A moment hierarchy for spins 2 on an icosidodecahedron

All 30 sites have spin s = 2. H = Σ J Sᵢ·Sⱼ over 60 bonds:
J = 1 on the path 1–2–…–30, 1–3, 1–16, 1–17, 2–8, 2–20, 3–5, 4–14, 4–15, 5–7, 6–12, 6–13, 7–9, 8–20, 9–11, 10–21, 10–22, 11–29, 12–29, 13–27, 14–27, 15–25, 16–25, 17–19, 18–23, 18–24, 19–21, 22–30, 23–30, 24–26, 26–28, 28–30
It has 9.3×10²⁰ states and 120 site symmetries. Enclose its ground-state energy E₀.

Bounds are rounded outwards (lower ones down, upper ones up). Gaps and percentages come from the printed bounds.

Luttinger–Tisza. The matrix J has det(x − J) = (x + 2)¹⁰(x + 1)⁴(x − 1)⁴(x − 2)⁵(x − 4)(x² − 2x − 4)³. Its lowest eigenvalue is −2 (10-fold), so J + μ ⪰ 0 for μ = 2. Then H + ½Σ μSᵢ² is a sum of squares, and E₀ ≥ −½Σ μ s(s+1) = −½(30×2×6) ≥ −180.00. With s² instead, unentangled states have ⟨H⟩ ≥ −120.00.

Or split H into solvable pieces and their symmetry images, and add up the minima. S(A) sums the spins on the sites A:
  0.5 S(1,2,3)² ≥ 0 [20 images]
Subtract the squares' s(s+1) terms, 30×6 = 180. So E₀ ≥ −180.

Matrix-product states of spin 1 keeping 10, 30, 100 and 300 multiplets (210 s) certify E₀ ≤ −130.20, −136.46, −140.76 and −142.41. From below, minimize ⟨H⟩ over moments that obey ⟨O†O⟩ ≥ 0 for O in a growing span of operators, and two commutator conditions that any ground state meets. Quadratics are Sᵢ·Sⱼ, Sᵢ×Sⱼ and the symmetric traceless tensors SᵢᵃSⱼᵇ (also with i = j). Gaps are relative to the best trial energy, −142.41:
  the identity and the 30 spins, which is Luttinger–Tisza with the best μ (8 moments, <0.1 s): E₀ ≥ −180.00, gap 26%
  + quadratics on the 60 bonds (94 moments, 0.2 s): E₀ ≥ −155.46, gap 9.2%
  + quadratics on 180 pairs within distance 2 (432 moments, 1 s): E₀ ≥ −154.68, gap 8.6%
  + quadratics on all 435 pairs (892 moments, 12 s): E₀ ≥ −154.26, gap 8.3%
  + ⟨[H, Sᵢ·Sⱼ×Sₖ]⟩ = 0 (892 moments, 10 s): E₀ ≥ −154.17, gap 8.3%
  + ⟨[O†, [H, O]]⟩ ≥ 0 (892 moments, 20 s): E₀ ≥ −152.05, gap 6.8%
  + Sᵢ(Sⱼ·Sₖ) and Sᵢ·Sⱼ×Sₖ on connected sites (2447 moments, 53 s): E₀ ≥ −148.80, gap 4.5%
So −4.960 ≤ E₀/30 ≤ −4.747. Entanglement gains at least −120 + 142.41 = 22.41, and the enclosure's width, 6.39, is 29% of that.

The quadratics gain 25.74 in reaching −154.26. That bound falls to −157.66 (13% of the gain lost) without Sᵢ·Sⱼ, falls to −177.72 (91% of the gain lost) without Sᵢ×Sⱼ and falls to −154.40 (under 1% of the gain lost) without the tensors.

Uncertified mean ⟨Sᵢ·Sⱼ⟩ in the last relaxation (trial state in brackets):
  distance 1: −2.48 (−2.37) on 60 pairs like 1–2
  distance 2: 0.54 (0.42) on 60 pairs like 1–4, 1.41 (1.37) on 60 pairs like 1–5
  distance 3: −0.40 (−0.58) on 60 pairs like 1–6, −1.00 (−0.74) on 60 pairs like 1–7
  distance 4: 0.47 (0.33) on 60 pairs like 1–10, −0.08 (0.22) on 60 pairs like 1–11
  distance 5: 0.16 (−0.46) on 15 pairs like 1–29
The pieces' gap of 26% arises as the trial state's unrounded correlations give 0.5 S(1,2,3)² ≈ 1.9 against 0.

With ⟨H⟩ at most the trial energy, quadratics and commutators certify that in any ground state ⟨Sᵢ·Sⱼ⟩, averaged over the 60 pairs like 1–4, is in [−0.18, 1.44], which leaves its sign open. Likewise S(S+1) ≤ 98, so the total spin is at most 9.